Effective mass along ∇x from the ground state's density, in a face-centred cubic lattice with space group Fd3̄m

In the infinite continuum, H = −∇² + (∇²√ρ)/√ρ has ground state √ρ, where

ρ = 1 − 0.4 C₁ − 0.06 C₂
C₁ = sin(x + y) sin z + cos(x − y) cos z
C₂ = cos(3x + y + z) + cos(3x + y − z) + cos(3x − y + z) − cos(3x − y − z) + cyclic

For small k along ∇x the lowest band is φ|k|². Bound φ = m/m*, which is also a mean-field condensate's superfluid fraction at this density. “+ cyclic” adds the two images, under x → y → z → x, of all the terms before it in its sum.

Bounds are rounded outwards (lower ones down, upper ones up). Percentages come from the printed numbers.

For periodic u, the state √ρ exp(iκ(x + u)) has energy κ²J, where J = ⟨ρ|∇(x + u)|²⟩ is a mean over the cell. The best u is exact to order κ², so φ = min J. Subdividing the cell proves 0.23 ≤ ρ ≤ 1.77, so φ ≥ 0.23. By Cauchy–Schwarz, any conserved current also gives a lower bound. A uniform one gives φ ≥ 1/⟨1/ρ⟩ ≥ 0.87, and straight streamlines (Leggett) the mean of each line's harmonic mean, φ ≥ 0.88. At fixed x, ρ averages to 1, so no u(x) improves on φ ≤ 1.

Any u has a residual r = ∇·ρ∇(x + u), and correcting it would lower J by exactly ⟨r (−∇·ρ∇)⁻¹ r⟩. Replacing ρ there by its extremes puts the minimum between J − R/0.23 and J − R/1.77, where R = ⟨r (−∇²)⁻¹ r⟩. These 16 waves are needed, with −∇²f = tf:

wave | t | mean square
f₁ = cos(x + y) sin z − sin(x − y) cos z | 3 | 1/2
f₂ = sin(3x + y) cos z + cos(3x − y) sin z | 11 | 1/2
f₃ = sin(x + 3y) cos z − cos(x − 3y) sin z + cos(x + y) sin 3z + sin(x − y) cos 3z | 11 | 1
f₄ = cos 2x sin 2y + cos 2x sin 2z | 8 | 1/2
f₅ = sin 2x cos 2y cos 2z | 12 | 1/8
f₆ = sin 4x | 16 | 1/2
f₇ = sin 4y cos 2z + cos 2y sin 4z | 20 | 1/2
f₈ = sin 4x sin 2y sin 2z | 24 | 1/8
f₉ = cos 2x cos 4y sin 2z + cos 2x sin 2y cos 4z | 24 | 1/4
f₁₀ = sin 4x cos 4y + sin 4x cos 4z | 32 | 1/2
f₁₁ = cos 4x sin 4y cos 2z + cos 4x cos 2y sin 4z | 36 | 1/4
f₁₂ = sin 2x sin 4y sin 4z | 36 | 1/8
f₁₃ = cos 6x sin 2y + cos 6x sin 2z | 40 | 1/2
f₁₄ = cos 2x sin 6y + cos 2x sin 6z | 40 | 1/2
f₁₅ = sin 6x cos 2y cos 2z | 44 | 1/8
f₁₆ = sin 2x cos 6y cos 2z + sin 2x cos 2y cos 6z | 44 | 1/4

∇x·∇C₁ = f₁ and ∇x·∇C₂ = −6 f₂ − 2 f₃. So u = 0 has r = −0.4 f₁ + 0.36 f₂ + 0.12 f₃ and R = 0.4²×(1/2)/3 + 0.36²×(1/2)/11 + 0.12²×1/11 ≈ 0.033867, giving 0.852 ≤ φ ≤ 0.981, which gains nothing from below. Next vary u in f₁, f₂ and f₃.

−∇·(C₁∇f₁) = 2 f₄ − 3 f₅
−∇·(C₂∇f₁) = −2 f₅ − 4 f₆ + 6 f₇ − 8 f₈ + 8 f₉
−∇·(C₁∇f₂) = 4 f₄ + 5 f₅ + 6 f₆ + 8 f₈
−∇·(C₂∇f₂) = −4 f₄ + 12 f₅ − 24 f₈ + 12 f₉ + 16 f₁₀ + 18 f₁₁ + 20 f₁₃ + 22 f₁₅
−∇·(C₁∇f₃) = 4 f₄ + 10 f₅ + 7 f₇ − 8 f₉
−∇·(C₂∇f₃) = −24 f₈ + 12 f₉ + 16 f₁₀ + 18 f₁₁ − 36 f₁₂ + 20 f₁₄ + 22 f₁₆

With coefficients c₁, c₂ and c₃, J = 1 + 0.4 c₁ − 0.36 c₂ − 0.24 c₃ + 1.5 c₁² + 5.5 c₂² + 11 c₃². Near its minimum, u = −0.13 f₁ + 0.03 f₂ + 0.01 f₃ has J ≈ 0.96620 and
r = −0.01 f₁ + 0.03 f₂ + 0.01 f₃ − 0.0472 f₄ + 0.2932 f₅ + 0.1032 f₆ − 0.0188 f₇ + 0.1008 f₈ − 0.0656 f₉ + 0.0384 f₁₀ + 0.0432 f₁₁ − 0.0216 f₁₂ + 0.036 f₁₃ + 0.012 f₁₄ + 0.0396 f₁₅ + 0.0132 f₁₆.
Then R ≈ 0.00160 (its largest parts being 56% from f₅, 21% from f₆ and 8.7% from f₄), so 0.9592 ≤ φ ≤ 0.9653. The best u has the symmetry of ∇x·∇ρ, and all such waves up to a cutoff give:

symmetrized waves in u | J ≤ | φ ≥ | φ ≤ | width/(1 − φ) | time
4 with t ≤ 11 | 0.9661 | 0.9592 | 0.9652 | 17% | 1 ms
9 with t ≤ 20 | 0.96449 | 0.96338 | 0.96434 | 2.7% | 0.8 ms
20 with t ≤ 36 | 0.96423 | 0.96396 | 0.96420 | 0.67% | 0.9 ms
46 with t ≤ 68 | 0.964149 | 0.964134 | 0.964147 | 0.036% | 1 ms
102 with t ≤ 120 | 0.96414274 | 0.96414199 | 0.96414264 | 0.0018% | 2 ms

So 1.03719092 ≤ m*/m ≤ 1.03719163. Second order in ρ − 1 gives 1 − 0.033867, which is provably too high, by about 5.6% of 1 − φ.

Changing the modulation gives:

ρ | second order | certified φ
1 − 0.2 C₁ − 0.03 C₂ | 0.9915 | [0.9914, 0.9915]
1 − 0.06 C₂ | 0.9928 | [0.9926, 0.9927]
1 − 0.4 C₁ | 0.9733 | [0.9722, 0.9723]